Temple's inequality for the transverse-field Ising model on a trigonal bipyramid

The bonds ⟨ij⟩ are 1–2, 1–3, 1–4, 1–5, 2–3, 2–4, 2–5, 3–4, 3–5. With Pauli matrices, H = Σ J ZᵢZⱼ − Σ h Xᵢ. Enclose the lowest eigenvalue E₀ for
  (a) J = −1; h = 2
  (b) J = 1; h = 1
  (c) J = 1 on 1–2, 1–3, 2–3 and −1 elsewhere; h = 2

Bounds on energies and overlaps are rounded outwards (lower ones down, upper ones up). Percentages come from the rounded numbers as printed.

(a) No off-diagonal element is positive, so by Perron–Frobenius some ground state is nonnegative and has every symmetry. Up to the site permutations (1 2 3), (1 2) and (4 5), and flipping all spins, the amplitudes (with their weights) are ψ₁ on ↑↑↑↑↑ (2), ψ₂ on ↓↑↑↑↑ (6), ψ₃ on ↑↑↑↓↑ (4), ψ₄ on ↓↓↑↑↑ (6), ψ₅ on ↓↑↑↓↑ (12), ψ₆ on ↑↑↑↓↓ (2). The weight w counts the configurations that share an amplitude. H is symmetric for the squared norm Σ wψ², and ⟨H⟩ = Σ wψ(Hψ)/Σ wψ². On the amplitudes, H acts as
  (Hψ)₁ = −9ψ₁ − 6ψ₂ − 4ψ₃
  (Hψ)₂ = −2ψ₁ − ψ₂ − 4ψ₄ − 4ψ₅
  (Hψ)₃ = −2ψ₁ − 3ψ₃ − 6ψ₅ − 2ψ₆
  (Hψ)₄ = −4ψ₂ + 3ψ₄ − 4ψ₅ − 2ψ₆
  (Hψ)₅ = −2ψ₂ − 2ψ₃ − 2ψ₄ − 3ψ₅
  (Hψ)₆ = −4ψ₃ − 6ψ₄ + 3ψ₆

Delete row and column 1. What is left maps (4, 5, 4, 4, 4) to (−36, −47, −28, −38, −32), so none of its levels is below the smallest entry-by-entry ratio of the second vector to the first (Barta). By interlacing, the second level of these equations is at least β = −19/2. Then ⟨(H − E₀)(H − β)⟩ ≥ 0 gives E₀ ≥ ⟨H⟩ − σ²/(β − ⟨H⟩), for a state of variance σ² with ⟨H⟩ < β (Temple), while E₀ ≤ ⟨H⟩.

ψ = (4, 1, 1, 1, 1, 1) has Hψ = (−46, −17, −19, −7, −9, −7), and
  ⟨ψ|ψ⟩ = 32 + 6 + 4 + 6 + 12 + 2 = 62
  ⟨ψ|Hψ⟩ = −368 − 102 − 76 − 42 − 108 − 14 = −710
  ⟨Hψ|Hψ⟩ = 4232 + 1734 + 1444 + 294 + 972 + 98 = 8774
So ⟨H⟩ = −710/62 = −355/31 ≤ −11.4516 and σ² = 8774/62 − (710/62)² ≈ 10.3767. In terms of the three sums, Temple's bound is (β⟨ψ|Hψ⟩ − ⟨Hψ|Hψ⟩)/(β⟨ψ|ψ⟩ − ⟨ψ|Hψ⟩), so E₀ ≥ [−(19/2)·(−710) − 8774]/[−(19/2)·62 + 710] = −2029/121 ≥ −16.7686.

ψ = (14, 4, 5, 2, 2, 2) has Hψ = (−170, −48, −59, −22, −28, −26), and
  ⟨ψ|ψ⟩ = 392 + 96 + 100 + 24 + 48 + 8 = 668
  ⟨ψ|Hψ⟩ = −4760 − 1152 − 1180 − 264 − 672 − 104 = −8132
  ⟨Hψ|Hψ⟩ = 57800 + 13824 + 13924 + 2904 + 9408 + 1352 = 99212
So ⟨H⟩ = −8132/668 = −2033/167 ≤ −12.1736 and σ² = 99212/668 − (8132/668)² ≈ 0.3231. Then E₀ ≥ [−(19/2)·(−8132) − 99212]/[−(19/2)·668 + 8132] ≥ −12.2946. This state's squared overlap with the ground state is at least (β − ⟨H⟩)/(β − E₀) (Eckart), and so by the lower bound at least 0.956.

Hence −12.2946 ≤ E₀ ≤ −12.1736, a gap of 3.8% of the trial energy's depth below the best unsymmetrized configuration (at −9). Numerically (uncertified) E₀ ≈ −12.2003, so the lower bound has 78% of the slack.

(b) Now
  (Hψ)₁ = 9ψ₁ − 3ψ₂ − 2ψ₃
  (Hψ)₂ = −ψ₁ + ψ₂ − 2ψ₄ − 2ψ₅
  (Hψ)₃ = −ψ₁ + 3ψ₃ − 3ψ₅ − ψ₆
  (Hψ)₄ = −2ψ₂ − 3ψ₄ − 2ψ₅ − ψ₆
  (Hψ)₅ = −ψ₂ − ψ₃ − ψ₄ − 3ψ₅
  (Hψ)₆ = −2ψ₃ − 3ψ₄ − 3ψ₆

Delete row and column 4. What is left maps (1, 2, 3, 4, 5) to (−3, −7, −9, −17, −21), so β = −17/4.

ψ = (0, 1, 1, 3, 2, 4) has Hψ = (−5, −9, −7, −19, −11, −23), and
  ⟨ψ|ψ⟩ = 6 + 4 + 54 + 48 + 32 = 144
  ⟨ψ|Hψ⟩ = −54 − 28 − 342 − 264 − 184 = −872
  ⟨Hψ|Hψ⟩ = 50 + 486 + 196 + 2166 + 1452 + 1058 = 5408
So ⟨H⟩ = −872/144 = −109/18 ≤ −6.0555 and σ² = 5408/144 − (872/144)² ≈ 0.8858. Then E₀ ≥ [−(17/4)·(−872) − 5408]/[−(17/4)·144 + 872] = −851/130 ≥ −6.5462.

ψ = (1, 4, 3, 9, 5, 10) has Hψ = (−9, −25, −17, −55, −31, −63), and
  ⟨ψ|ψ⟩ = 2 + 96 + 36 + 486 + 300 + 200 = 1120
  ⟨ψ|Hψ⟩ = −18 − 600 − 204 − 2970 − 1860 − 1260 = −6912
  ⟨Hψ|Hψ⟩ = 162 + 3750 + 1156 + 18150 + 11532 + 7938 = 42688
So ⟨H⟩ = −6912/1120 = −216/35 ≤ −6.1714 and σ² = 42688/1120 − (6912/1120)² ≈ 0.0278. Then E₀ ≥ [−(17/4)·(−6912) − 42688]/[−(17/4)·1120 + 6912] = −1664/269 ≥ −6.1859. This state's squared overlap with the ground state is at least 0.992.

Hence −6.1859 ≤ E₀ ≤ −6.1714, a gap of 0.46% of the trial energy's depth below the best unsymmetrized configuration (at −3). Numerically E₀ ≈ −6.1738, so the lower bound has 83% of the slack.

(c) Now
  (Hψ)₁ = −3ψ₁ − 6ψ₂ − 4ψ₃
  (Hψ)₂ = −2ψ₁ − 3ψ₂ − 4ψ₄ − 4ψ₅
  (Hψ)₃ = −2ψ₁ + 3ψ₃ − 6ψ₅ − 2ψ₆
  (Hψ)₄ = −4ψ₂ + ψ₄ − 4ψ₅ − 2ψ₆
  (Hψ)₅ = −2ψ₂ − 2ψ₃ − 2ψ₄ − 5ψ₅
  (Hψ)₆ = −4ψ₃ − 6ψ₄ + 9ψ₆

Delete row and column 2. What is left maps (4, 4, 3, 5, 2) to (−28, −30, −21, −39, −16), so β = −8.

ψ = (4, 4, 2, 2, 3, 1) has Hψ = (−44, −40, −22, −28, −31, −11), and
  ⟨ψ|ψ⟩ = 32 + 96 + 16 + 24 + 108 + 2 = 278
  ⟨ψ|Hψ⟩ = −352 − 960 − 176 − 336 − 1116 − 22 = −2962
  ⟨Hψ|Hψ⟩ = 3872 + 9600 + 1936 + 4704 + 11532 + 242 = 31886
So ⟨H⟩ = −2962/278 = −1481/139 ≤ −10.6546 and σ² = 31886/278 − (2962/278)² ≈ 1.1757. Then E₀ ≥ [−8·(−2962) − 31886]/[−8·278 + 2962] = −455/41 ≥ −11.0976.

ψ = (10, 9, 5, 6, 7, 3) has Hψ = (−104, −99, −53, −64, −75, −29), and
  ⟨ψ|ψ⟩ = 200 + 486 + 100 + 216 + 588 + 18 = 1608
  ⟨ψ|Hψ⟩ = −2080 − 5346 − 1060 − 2304 − 6300 − 174 = −17264
  ⟨Hψ|Hψ⟩ = 21632 + 58806 + 11236 + 24576 + 67500 + 1682 = 185432
So ⟨H⟩ = −17264/1608 = −2158/201 ≤ −10.7363 and σ² = 185432/1608 − (17264/1608)² ≈ 0.0499. Then E₀ ≥ [−8·(−17264) − 185432]/[−8·1608 + 17264] = −1183/110 ≥ −10.7546. This state's squared overlap with the ground state is at least 0.993.

Hence −10.7546 ≤ E₀ ≤ −10.7363, a gap of 0.24% of the trial energy's depth below the best unsymmetrized configuration (at −3). Numerically E₀ ≈ −10.7406, so the lower bound has 77% of the slack.